A two-dimensional donor at the focus of a hard ellipse

Let r₁ and r₂ be the distances from z = −3 and z = 3 on the axis. An electron is kept to r₁ + r₂ < 18, with ψ = 0 on the boundary and H = −½∇² − 1/r₂, in effective atomic units. Enclose E, the lowest level that is odd in y, in the continuum (y, z) plane.

Bounds are rounded outwards (lower ones down, upper ones up), as are the least and greatest ratios before they are added. Gaps come from the printed numbers.

Removing the wall gives E ≥ −2/9. The disc of radius 6 about the nucleus fits inside, so a local-energy bound in it gives E ≤ −0.2038. The disc of radius 12 contains the cavity, so a local-energy bound in it gives E ≥ −0.2222.

With ξ, η = (r₁ ± r₂)/6 and ψ = y f(ξ)g(η), 2r₁r₂(H − ε)ψ/ψ = α(ξ) + β(η), where
  αf = (1 − ξ²)f″ − 3ξf′ − (18εξ² + 6ξ)f,
  βg = (η² − 1)g″ + 3ηg′ + (18εη² − 6η)g.
For positive f and g that vanish at the wall, min α + min β ≥ 0 proves E ≥ ε, and max α + max β ≤ 0 proves E ≤ ε, since (H − ε)ψ/ψ then has one sign (Barta). Put ξ = 1 + 2t in f and η = 1 − 2t in g, with derivatives in t from now on. When a quotient's numerator and denominator are expanded in t^j(1 − t)^(n − j), it is a weighted mean of the ratios of their coefficients.

At ε = −0.27:
  αf = −(t + t²)f″ − (1.5 + 3t)f′ − (1.14 − 7.44t − 19.44t²)f, and a finite α needs f″(1) = −(9/4)f′(1),
  f = (1 − t)(98 − 289t + 397t² − 298t³ + 120t⁴ − 20t⁵) = 98 − 387t + 686t² − 695t³ + 418t⁴ − 140t⁵ + 20t⁶,
  α = (468.78 − 629.92t − 576.62t² + 697.24t³ + 2203.76t⁴ − 3917.52t⁵ + 2184t⁶ − 388.8t⁷)/(98 − 289t + 397t² − 298t³ + 120t⁴ − 20t⁵),
  with ratios 468.78/98 ≈ 4.783, 2651.54/397 ≈ 6.679, 5488.24/721 ≈ 7.612, 4772.64/782 ≈ 6.103, 3035.42/548 ≈ 5.539, 1506.58/245 ≈ 6.149, 368.04/65 ≈ 5.662, 40.92/8 ≈ 5.115.
  βg = −(t − t²)g″ − (1.5 − 3t)g′ − (10.86 − 31.44t + 19.44t²)g,
  g = 53 − 216t + 425t² − 519t³ + 420t⁴ − 222t⁵ + 70t⁶ − 10t⁷,
  β = (−251.58 + 1239.08t − 3587.36t² + 7852.38t³ − 12955.56t⁴ + 15205.08t⁵ − 12019.68t⁶ + 5995.08t⁷ − 1675.2t⁸ + 194.4t⁹)/(53 − 216t + 425t² − 519t³ + 420t⁴ − 222t⁵ + 70t⁶ − 10t⁷),
  with ratios −251.58/53 ≈ −4.747, −1025.14/261 ≈ −3.928, −2731.6/605 ≈ −4.515, −3697.62/860 ≈ −4.300, −3486.44/813 ≈ −4.288, −2308.1/526 ≈ −4.388, −1009.2/233 ≈ −4.331, −300.58/68 ≈ −4.420, −50.38/12 ≈ −4.198, −3.36/1 ≈ −3.360.
Since 4.78 − 4.75 > 0, E ≥ −0.27.

At ε = −0.16:
  αf = −(t + t²)f″ − (1.5 + 3t)f′ − (3.12 + 0.48t − 11.52t²)f,
  f = (1 − t)(48 − 98t + 94t² − 45t³ + 9t⁴) = 48 − 146t + 192t² − 139t³ + 54t⁴ − 9t⁵,
  α = (69.24 − 20.28t − 72.78t² − 300.18t³ + 761.4t⁴ − 522.72t⁵ + 103.68t⁶)/(48 − 98t + 94t² − 45t³ + 9t⁴),
  with ratios 69.24/48 ≈ 1.443, 395.16/190 ≈ 2.080, 864.42/324 ≈ 2.668, 590.7/311 ≈ 1.899, 259.98/178 ≈ 1.461, 122.46/57 ≈ 2.148, 18.36/8 ≈ 2.295.
  βg = −(t − t²)g″ − (1.5 − 3t)g′ − (8.88 − 23.52t + 11.52t²)g,
  g = 38 − 121t + 172t² − 137t³ + 62t⁴ − 14t⁵ + t⁶,
  β = (−155.94 + 745.24t − 1996.54t² + 3484.92t³ − 3881.24t⁴ + 2631.8t⁵ − 1004.4t⁶ + 184.8t⁷ − 11.52t⁸)/(38 − 121t + 172t² − 137t³ + 62t⁴ − 14t⁵ + t⁶),
  with ratios −155.94/38 ≈ −4.104, −502.28/183 ≈ −2.745, −1146.18/389 ≈ −2.946, −1576.92/482 ≈ −3.272, −1237.14/382 ≈ −3.239, −624/197 ≈ −3.168, −211.62/64 ≈ −3.307, −39.04/12 ≈ −3.253, −2.88/1 ≈ −2.880.
Since 2.67 − 2.74 < 0, E ≤ −0.16.

Polynomials fitted to flatten α and β do better, and are checked exactly. Numerical solutions guide the fits and each ε. The ranges are taken at ε ≈ E, and gaps are relative to the free level's binding 2/9. Degrees 2, 3 and 4 gave no enclosure.
degree | range of α | range of β | lower | upper | relative gap | seconds
6 | 0.27 | 0.046 | −0.227 | −0.213 | 0.063 | 0.2
8 | 0.0064 | 0.0010 | −0.21770 | −0.21740 | 0.0014 | 0.2
11 | 9.6e-6 | 1.3e-6 | −0.21753278 | −0.21753234 | 2.0e-6 | 0.2
15 | 4.1e-10 | 4.8e-11 | −0.217532557308 | −0.217532557287 | 9.5e-11 | 0.3
α and β approach the separation constants 3.957 and −3.957 (uncertified).

Scaling the wall and both foci together:
focus's z | lower | upper
2.1 | −0.19160 | −0.19159
2.7 | −0.21346 | −0.21345
3 | −0.21754 | −0.21753
4.2 | −0.22188 | −0.22187